Order of two Bloch levels at M in a hexagonal lattice with space group P6₃mc

A particle in the infinite continuum has H = −∇² + V, with

V = 0.1 C₁ − 0.2 C₂ − 0.1 C₃
C₁ = cos x + cos y + cos(x − y)
C₂ = sin 2z
C₃ = [sin x − sin y − sin(x − y)] cos z

The coordinates are the phases bᵢ·r of the cell's reciprocal basis, so ∇² = ∂x² + ∂x∂y + ∂y² + 0.25∂z², with energies in units of ħ²b₁²/2m. Reciprocal vectors G = (h, j, l) have integer entries, and |G|² = h² + hj + j² + 0.25l².

At Bloch vector k = (1/2, 0, 0), sector A is odd under (x, y, z) → (−x, −x + y, z + π) and (−x, −y, z + π). Sector B is even under (−x, −x + y, z + π) and (−x, −y, z + π). Bound their lowest levels, E_A and E_B, and Δ = E_B − E_A.

Bounds are rounded outwards (lower ones down, upper ones up). Percentages, and bounds on Δ for this V, come from the printed numbers.

Term by term V ≥ −(0.1×3 + 0.2×1 + 0.1×3) = −0.8, and subdividing the cell proves V ≥ v = −0.551.

Sector A has symmetrized waves of kinetic energy 0.25, 0.5, 0.5, …, of which 19 are needed.

function | kinetic energy t | mean square
f₁ = sin(x/2) | 0.25 | 1/2
f₂ = cos(x/2) cos z | 0.5 | 1/4
f₃ = cos(x/2) sin z | 0.5 | 1/4
f₄ = cos(x/2 − y) cos z | 1 | 1/4
f₅ = cos(x/2 − y) sin z | 1 | 1/4
f₆ = sin(x/2) sin 2z | 1.25 | 1/4
f₇ = sin(3x/2 − y) + sin(x/2 + y) | 1.75 | 1
f₈ = cos(3x/2 − y) cos z + cos(x/2 + y) cos z | 2 | 1/2
f₉ = cos(3x/2 − y) sin z + cos(x/2 + y) sin z | 2 | 1/2
f₁₀ = sin(3x/2) | 2.25 | 1/2
f₁₁ = cos(3x/2) cos z | 2.5 | 1/4
f₁₂ = cos(3x/2) sin z | 2.5 | 1/4
f₁₃ = cos(x/2) sin 3z | 2.5 | 1/4
f₁₄ = sin(3x/2 − y) sin 2z + sin(x/2 + y) sin 2z | 2.75 | 1/2
f₁₅ = cos(x/2 − y) sin 3z | 3 | 1/4
f₁₆ = sin(3x/2) sin 2z | 3.25 | 1/4
f₁₇ = cos(3x/2 − y) sin 3z + cos(x/2 + y) sin 3z | 4 | 1/2
f₁₈ = sin(x/2) cos 4z | 4.25 | 1/4
f₁₉ = cos(3x/2) sin 3z | 4.5 | 1/4

C₁f₁ = −(1/2) f₁ + (1/2) f₇ + (1/2) f₁₀
C₂f₁ = f₆
C₃f₁ = (1/2) f₂ − f₄ + (1/2) f₈ − (1/2) f₁₁
Vf₁ = −0.05 f₁ − 0.05 f₂ + 0.1 f₄ − 0.2 f₆ + 0.05 f₇ − 0.05 f₈ + 0.05 f₁₀ + 0.05 f₁₁
C₁f₆ = −(1/2) f₆ + (1/2) f₁₄ + (1/2) f₁₆
C₂f₆ = (1/2) f₁ − (1/2) f₁₈
C₃f₆ = (1/4) f₃ − (1/2) f₅ + (1/4) f₉ − (1/4) f₁₂ + (1/4) f₁₃ − (1/2) f₁₅ + (1/4) f₁₇ − (1/4) f₁₉
Vf₆ = −0.1 f₁ − 0.025 f₃ + 0.05 f₅ − 0.05 f₆ − 0.025 f₉ + 0.025 f₁₂ − 0.025 f₁₃ + 0.05 f₁₄ + 0.05 f₁₅ + 0.05 f₁₆ − 0.025 f₁₇ + 0.1 f₁₈ + 0.025 f₁₉

So f₁ has energy θ = 0.25 − 0.05 = 0.2, and squared couplings (after normalization) w₂ = 0.05²/2 = 0.00125, w₄ = 0.1²/2 = 0.005, w₆ = 0.2²/2 = 0.02, w₇ = 0.05²×2 = 0.005, w₈ = 0.05² = 0.0025, w₁₀ = 0.05² = 0.0025 and w₁₁ = 0.05²/2 = 0.00125. Orthogonal to f₁ and f₆, H ≥ t + v ≥ 0.5 − 0.551 = −0.051. So E = −0.057 is a lower bound if the Schur complement of H − E on f₁ and f₆ is nonnegative. Each other function lowers that by at most the product of its couplings over t + v − E, which leaves 1/2 × [[a, b], [b, c]], with
a = 0.257 − 0.00125/0.006 − 0.005/0.506 − 0.005/1.256 − 0.0025/1.506 − 0.0025/1.756 − 0.00125/2.006 ≥ 0.031
c = 0.6285 − 0.0003125/0.006 − 0.00125/0.506 − 0.000625/1.506 − 0.000625/2.006 − 0.0025/2.256 − 0.00125/2.506 − 0.00125/2.756 − 0.000625/3.506 − 0.005/3.756 − 0.0003125/4.006 ≥ 0.5695
b = −0.1
As a > 0 and ac ≥ b², E_A ≥ −0.057. From above, f₁ + u f₆ has energy (0.2 − 0.2 u + 0.6 u²)/(1 + 0.5 u²), and u = 0.2 gives E_A ≤ 0.181.

Sector B starts at t = 0.25, 0.5, 0.5, …, of which eleven are needed.

function | t | mean square
g₁ = cos(x/2) | 0.25 | 1/2
g₂ = sin(x/2) cos z | 0.5 | 1/4
g₃ = cos(x/2 − y) | 0.75 | 1/2
g₄ = cos(x/2) sin 2z | 1.25 | 1/4
g₅ = cos(3x/2 − y) + cos(x/2 + y) | 1.75 | 1
g₆ = cos(x/2 − y) sin 2z | 1.75 | 1/4
g₇ = sin(3x/2 − y) cos z + sin(x/2 + y) cos z | 2 | 1/2
g₈ = cos(3x/2) | 2.25 | 1/2
g₉ = sin(3x/2) cos z | 2.5 | 1/4
g₁₀ = cos(3x/2 − 2y) + cos(x/2 − 2y) | 3.25 | 1
g₁₁ = sin(3x/2 − 2y) cos z − sin(x/2 − 2y) cos z | 3.5 | 1/2

C₁g₁ = (1/2) g₁ + g₃ + (1/2) g₅ + (1/2) g₈
C₂g₁ = g₄
C₃g₁ = (1/2) g₂ − (1/2) g₇ + (1/2) g₉
Vg₁ = 0.05 g₁ − 0.05 g₂ + 0.1 g₃ − 0.2 g₄ + 0.05 g₅ + 0.05 g₇ + 0.05 g₈ − 0.05 g₉
C₁g₃ = g₁ + (1/2) g₅ + (1/2) g₁₀
C₂g₃ = g₆
C₃g₃ = −g₂ + (1/2) g₇ − (1/2) g₁₁
Vg₃ = 0.1 g₁ + 0.1 g₂ + 0.05 g₅ − 0.2 g₆ − 0.05 g₇ + 0.05 g₁₀ + 0.05 g₁₁

Here θ = 0.25 + 0.05 = 0.3, and w₂ = 0.05²/2 = 0.00125, w₃ = 0.1² = 0.01, w₄ = 0.2²/2 = 0.02, w₅ = 0.05²×2 = 0.005, w₇ = 0.05² = 0.0025, w₈ = 0.05² = 0.0025 and w₉ = 0.05²/2 = 0.00125. Keeping g₁ and g₃, with E = −0.064 below 0.5 − 0.551:
a = 0.364 − 0.00125/0.013 − 0.02/0.763 − 0.005/1.263 − 0.0025/1.513 − 0.0025/1.763 − 0.00125/2.013 ≥ 0.2339
c = 0.814 − 0.005/0.013 − 0.025/1.263 − 0.0025/1.513 − 0.005/2.763 − 0.0025/3.013 ≥ 0.4052
|b| = |0.1 + 0.0025/0.013 − 0.005/1.263 + 0.0025/1.513| ≤ 0.2901
As a > 0 and ac ≥ b², E_B ≥ −0.064. From above, g₁ + u g₃ has energy (0.3 + 0.2 u + 0.75 u²)/(1 + u²), and u = −0.21 gives E_B ≤ 0.279.

So far −0.245 ≤ Δ ≤ 0.336, which leaves the order open. Now let P project on a sector's n functions of least kinetic energy, listed above or not. Ritz's upper bound ignores the rest. Schur's lower bound keeps the couplings to them, but lowers V to −0.551 among them. Aronszajn's lowers W = V + 0.551 ≥ 0 to WP(PWP)⁻¹PW, and also bounds the second level, which Temple's inequality needs.

sector | n | Ritz (upper) | Schur | Aronszajn | Temple | (upper − best lower)/splitting | time
A | 1 | 0.20 | −0.06 | −0.06 | no bound | 353% | 4 ms
A | 3 | 0.197 | 0.129 | 0.137 | −0.030 | 81% | 6 ms
A | 7 | 0.169 | 0.157 | 0.157 | 0.114 | 16% | 4 ms
A | 17 | 0.16071 | 0.16036 | 0.16037 | 0.15720 | 0.46% | 7 ms
A | 40 | 0.1604202 | 0.1604179 | 0.1604179 | 0.1603743 | 0.0031% | 10 ms
A | 89 | 0.16041810 | 0.16041809 | 0.16041809 | 0.16041800 | 1.4×10⁻⁵% | 23 ms
B | 1 | 0.30 | −0.06 | −0.06 | no bound | 489% | 4 ms
B | 3 | 0.29 | 0.10 | 0.12 | −1.08 | 231% | 5 ms
B | 9 | 0.2410 | 0.2318 | 0.2322 | 0.1206 | 12% | 5 ms
B | 21 | 0.23424 | 0.23404 | 0.23404 | 0.22865 | 0.27% | 7 ms
B | 50 | 0.2340720 | 0.2340705 | 0.2340705 | 0.2339963 | 0.0020% | 11 ms

Hence 0.07365240 ≤ Δ ≤ 0.07365391, and A is lower. Among all the levels at this k (uncertified), E_A is band 1 and E_B is band 2.

First-order perturbation theory gives Δ = 0.1. Second order gives 0.2 − 0.00125/0.25 − 0.005/0.75 − 0.02/1 − 0.005/1.5 − 0.0025/1.75 − 0.0025/2 − 0.00125/2.25 ≈ 0.16177 for A, which is provably too high, by about 1.8% of |Δ|. For B it gives 0.3 − 0.00125/0.25 − 0.01/0.5 − 0.02/1 − 0.005/1.5 − 0.0025/1.75 − 0.0025/2 − 0.00125/2.25 ≈ 0.24843, which is provably too high, by about 19% of |Δ|.

By Hellmann–Feynman, ⟨C⟩ is a level's slope in that term's amplitude. The means in the converged states are uncertified, and the last column is proved.

term | mean in f₁ | in state A | in g₁ | in state B | Δ without the term
C₁ | −1/2 | −0.60 | 1/2 | −0.16 | [0.00625, 0.00626]
C₂ | 0 | 0.20 | 0 | 0.24 | [0.0775, 0.0776]
C₃ | 0 | 0.31 | 0 | 0.41 | [0.0798, 0.0799]